The quadrupole moment Θ_xx of cis-diazene from energy bounds alone

cis-Diazene, HNNH, is a chain H–N–N–H with dihedral angle τ (0° is cis), with its middle bond along z, lying in the yz plane when planar. It has N–H = 1.05 Å, N–N = 1.23 Å, ∠HNN = 113° and τ = 0°. Ĥ is the Coulomb Hamiltonian of 10 electrons (6 more are frozen) in 9 orbitals: 2b₂² 3a₁² 4a₁² 1b₁² 3b₂² of Hartree–Fock (RHF) in cc-pVDZ, and the 4 virtual combinations closest to the STO-3G space. Its rounded integrals define a finite-basis problem, not the continuum one. Energies are in mEh, with totals counted from E(RHF) = −109.997 Eh. The Fock levels are 2b₂ −916 (73% on N), 3a₁ −748 (70% on N), 4a₁ −570 (100% on N), 1b₁ −517 (100% on N), 3b₂ −399 (80% on N), 1a₂ 214 (100% on N), 5a₁ 457 (61% on H), 4b₂ 636 (52% on H) and 5b₂ 841 (99% on N). Percentages are uncertified weights of orbitals on sets of like atoms and, below, of vectors in excitations i → a of the RHF determinant (only the largest are listed).

ψ is the lowest of 1402 ¹A₁ states (in C₂v), and A is the quadrupole moment Θ_xx, ½Σq(3x² − r²) over all charges q, about the centre of nuclear charge (in ea₀²). Operators are projected on these states. Enclose ⟨A⟩ in ψ from the concavity of the lowest energy of Ĥ + λA, using a sharp floor under the second level and these trial states, found anew at each λ in fixed orbitals: Ritz vectors in the Hartree–Fock determinant's Krylov spaces. Bounds are rounded outwards. Widths are taken from the printed bounds; other table entries, intermediate steps and diagnostics use unrounded values.

As exceptions, the worked example's bounds on ⟨A⟩, its δ, each λ* and ratios quoted in the text come from the printed numbers. The Ritz bound U is rounded up, and Temple's L down.

Shell by shell, RHF gives −12.747 (nuclei and frozen electrons) + 2×1.725 (2b₂) + 2×1.623 (3a₁) + 2×1.566 (4a₁) − 2×0.621 (1b₁) + 2×2.029 (3b₂) ≈ −0.10. A's spectrum lies between A₋ = −9 and A₊ = 11.7. With ψ as a trial state, the lowest ¹A₁ level of Ĥ + λ(A + 0.1) obeys E₀(λ) ≤ E₀(0) + λ(⟨A⟩ + 0.1). So ⟨A⟩ is enclosed by a Ritz bound U ≥ E₀(0) and Temple's L = E − σ²/(β − E) ≤ E₀(±λ), where E and σ are a trial state's mean energy and spread. β is the second level (at λ = 0, 82% 3b₂² → 1a₂²) rounded down, and is proved by an untimed Cholesky factorization after lifting the lowest state. λ is in mEh per ea₀².

Krylov 6 (6 functions) has U = −114.00. At λ = 20, L = −114.263 − 21.608²/(242 + 114.263) ≈ −115.58, so ⟨A⟩ ≥ −0.1 + (−115.58 + 114.00)/20 ≈ −0.18. At λ = −20, L = −118.340 − 24.949²/(365 + 118.340) ≈ −119.63, so ⟨A⟩ ≤ −0.1 + (−114.00 + 119.63)/20 ≈ 0.19.
λ | E | σ | β | L | ⟨A⟩
−100 | −183.36 | 39.2 | 325 | −186.39 | ≤ 0.63
−50 | −133.64 | 29.1 | 410 | −135.20 | ≤ 0.33
−20 | −118.34 | 24.9 | 365 | −119.63 | ≤ 0.19
−10 | −115.59 | 23.9 | 336 | −116.86 | ≤ 0.19
−5 | −114.66 | 23.4 | 321 | −115.92 | ≤ 0.29
0 | −114.01 | 22.9 | 306 | −115.27 | –
5 | −113.65 | 22.5 | 290 | −114.91 | ≥ −0.29
10 | −113.57 | 22.2 | 274 | −114.84 | ≥ −0.19
20 | −114.26 | 21.6 | 242 | −115.58 | ≥ −0.18
50 | −123.02 | 21.3 | 139 | −124.76 | ≥ −0.32
100 | −158.99 | 27.2 | −51 | −165.82 | ≥ −0.62

Summed over excited states, the uncertified curvature −E₀″(0) is χ = 2×0.799²/869 (34% 3a₁ 4a₁ → 1a₂²) + 2×0.716²/886 (42% 3a₁ 4a₁ → 1a₂²) + 2×0.760²/908 (32% 3b₂² → 5a₁²) + 2×1.31²/1117 (42% 2b₂ → 4b₂) + … ≈ 0.0115. If the uncertainty δ = U − L(0) = 1.27 and χ stayed constant, ±λ would give a width of 2δ/λ + χλ, which is least, 0.34, at λ* = √(2.54/0.0115) ≈ 15. Of the actual 0.37, rounding aside, about 64% comes from curvature, 29% from the errors of L and the rest from the error of U.

For each trial space, trying round λ in a range set by λ*, the excitation gap and A's spread, and with the width in units of 0.103, the distance from RHF's −0.102 to the uncertified true 0.001:
trial | dimension | ms each | δ | λ* | best λ tried | lower | upper | width
RHF | 1 | <0.1 | 620 | 330 | 50, −100 | A₋ | 8 | 170
Krylov 2 | 2 | 4 | 81 | 120 | ±50 | −3.1 | 1.9 | 49
Krylov 4 | 4 | 8 | 9.4 | 40 | ±50 | −0.6 | 0.6 | 12
Krylov 6 | 6 | 11 | 1.3 | 15 | ±20 | −0.18 | 0.19 | 3.6
Krylov 8 | 8 | 15 | 0.10 | 4.2 | ±5 | −0.050 | 0.051 | 0.98
Krylov 12 | 12 | 23 | 0.0054 | 0.97 | ±1 | −0.011 | 0.013 | 0.23
Krylov 16 | 16 | 31 | 5.7×10⁻⁵ | 0.10 | ±0.1 | 0.0001 | 0.0025 | 0.023

From Krylov 6 to Krylov 16, δ shrinks 23000-fold and the width 150-fold. The RHF value, −0.10178, is first excluded by Krylov 8, and Krylov 16 proves that correlation in this space raises ⟨A⟩ by 0.1018 to 0.1043 ea₀². ⟨A⟩ is positive, as Krylov 16 is the first to prove; RHF has it wrong. Of the uncertified shift, 0.103, changes of occupation (chiefly 3a₁ −0.026, 1b₁ −0.078, 3b₂ −0.025, 1a₂ +0.086 and 5a₁ +0.028) supply 0.088. The other 0.015 is off-diagonal, A_pq times the density matrix, with its largest terms from 3b₂–4b₂ (2×0.912×0.0384 ≈ 0.070), 2b₂–4b₂ (2×1.05×(−0.0130) ≈ −0.027) and 2b₂–5b₂ (2×0.546×(−0.0194) ≈ −0.021).

Varying N–N, with new orbitals, Krylov 16 gives:
N–N | RHF value | β − U | δ | λ | lower | upper
1.10 Å | 0.28 | 479 | 6.4×10⁻⁵ | ±0.1 | 0.3733 | 0.3757
1.23 Å | −0.1 | 420 | 5.7×10⁻⁵ | ±0.1 | 0.0001 | 0.0025
1.40 Å | −0.54 | 369 | 0.00018 | ±0.2 | −0.4247 | −0.4200
1.50 Å | −0.77 | 348 | 0.00025 | ±0.2 | −0.6463 | −0.6406

So ⟨A⟩ falls at each step from 1.10 Å to 1.50 Å, and it has opposite signs at 1.23 Å and 1.40 Å.